The transverse-field Ising model on an 11-site fragment of the body-centred cubic lattice, at Γ = 4

With Pauli matrices on 11 sites, H = C − Γ Σ Xᵢ and C = Σ J ZᵢZⱼ over 14 bonds:
J = −1 on 1–5, 2–6, 3–7, 3–8, 4–8, 4–9, 5–7, 5–8, 6–8, 6–9, 7–10, 8–10, 8–11, 9–11
Bound the lowest energy E₀.

Bounds are rounded outwards (lower ones down, upper ones up), and the values g(b) are rounded down before they are summed. Errors come from the printed bounds.

C is least, −14, in 2 configurations, such as all up. So −14 − 11×4 = −58 ≤ E₀ ≤ −44, the energy with every X = 1. Give each site half of its bonds' energy, of size at most ½Σ|J|. Xᵢ anticommutes with that, so E₀ ≥ −2×√(4² + 0.5²) − 4×√(4² + 1²) − 4×√(4² + 1.5²) − √(4² + 3²) ≥ −46.643.

No off-diagonal element is positive, so E₀ ≥ min Hψ/ψ over configurations, for any ψ > 0 (Barta). Take ψ = r^(C/2) with r = 0.886. If flipping site i raises C by 2bᵢ, then Hψ/ψ = Σ g(bᵢ) with g(b) = −b/2 − 4×0.886ᵇ, which is at least −4.935 at b = 6, −4.465 at 4, −4.283 at 3, −4.14 at 2, −4.044 at 1, −4 at 0, −4.015 at −1, −4.096 at −2, −4.252 at −3, −4.492 at −4, −5.27 at −6. The worst configuration at each value of C:
C | configurations | down spins of the worst | Hψ/ψ
−14 | 2 | {} | g(6) + 4g(3) + 4g(2) + 2g(1) ≥ −46.715
−12 | 4 | {1} | g(6) + 3g(3) + 4g(2) + 2g(1) + g(−1) ≥ −46.447
−10 | 14 | {1,2} | g(6) + 2g(3) + 4g(2) + 2g(1) + 2g(−1) ≥ −46.179
−8 | 56 | {7} | g(6) + 2g(3) + 2g(2) + 3g(1) + 2g(0) + g(−3) ≥ −46.165
−6 | 106 | {1,7} | g(6) + 2g(3) + 2g(2) + g(1) + 2g(0) + 2g(−1) + g(−3) ≥ −46.107
−4 | 188 | {1,2,7} | g(6) + g(3) + 2g(2) + g(1) + 2g(0) + 3g(−1) + g(−3) ≥ −45.839
−2 | 390 | {8} | 2g(3) + 4g(1) + 4g(0) + g(−6) ≥ −46.012
0 | 528 | {1,8} | 2g(3) + 2g(1) + 4g(0) + 2g(−1) + g(−6) ≥ −45.954
2 | 390 | {1,2,8} | 2g(3) + 4g(0) + 4g(−1) + g(−6) ≥ −45.896
4 | 188 | {7,8} | g(3) + 3g(1) + 2g(0) + g(−1) + 2g(−2) + g(−3) + g(−6) ≥ −46.144
6 | 106 | {1,7,8} | g(3) + 2g(1) + 2g(0) + g(−1) + 2g(−2) + 2g(−3) + g(−6) ≥ −46.352
8 | 56 | {1,2,7,8} | g(3) + 2g(0) + 3g(−1) + 2g(−2) + 2g(−3) + g(−6) ≥ −46.294
10 | 14 | {7,8,9} | 2g(1) + 2g(−1) + 4g(−2) + 2g(−3) + g(−6) ≥ −46.276
12 | 4 | {1,7,8,9} | g(1) + 2g(−1) + 4g(−2) + 3g(−3) + g(−6) ≥ −46.484
14 | 2 | {1,2,7,8,9} | 2g(−1) + 4g(−2) + 4g(−3) + g(−6) ≥ −46.692
So Barta's bound is E₀ ≥ −46.715.

The eigenvector certifies −44.91839 ≤ E₀ ≤ −44.91838. It has mean X ≈ 0.98, and weight ≈ 0.0066 on the 2 minima of C. Optimized Barta and Rayleigh bounds, with sizes counted after symmetry, and errors from that upper end relative to the 0.91838 that it gains below −44:
  log ψ ∝ C (1 parameter): −46.703 (194%) and −44.903 (1.7%)
  a weight per bond (5 parameters): −46.567 (180%) and −44.903 (1.7%)
  + ZᵢZⱼ at distance 2 (13 parameters): −45.097 (19%) and −44.91795 (0.047%)
  + all ZᵢZⱼ (21 parameters): −44.999 (8.8%) and −44.91829 (<0.01%)
  + any function of each bᵢ (27 parameters, 0.1 s): −44.940 (2.4%) and −44.91836 (<0.01%)
Minimizing ⟨H⟩ subject only to ⟨O†O⟩ ≥ 0 needs no enumeration. It gives −44.939 (2.2%; 68 moments) with O spanned by 1 and single Paulis, −44.939 (2.2%; 121 moments) with bond ZZ too and −44.91864 (0.028%; 582 moments, 0.3 s) with all bond strings.

The two simple lower bounds at other fields, each retuned:
Γ | anticommutation ≥ | r | Barta ≥ | E₀ ≤
0.25 | −14.34 | 0.532 | −14.71 | −14.17
1 | −18.27 | 0.6902 | −18.72 | −16.63
3 | −36.40 | 0.854 | −36.52 | −34.27
10 | −111.12 | 0.9515 | −111.13 | −110.35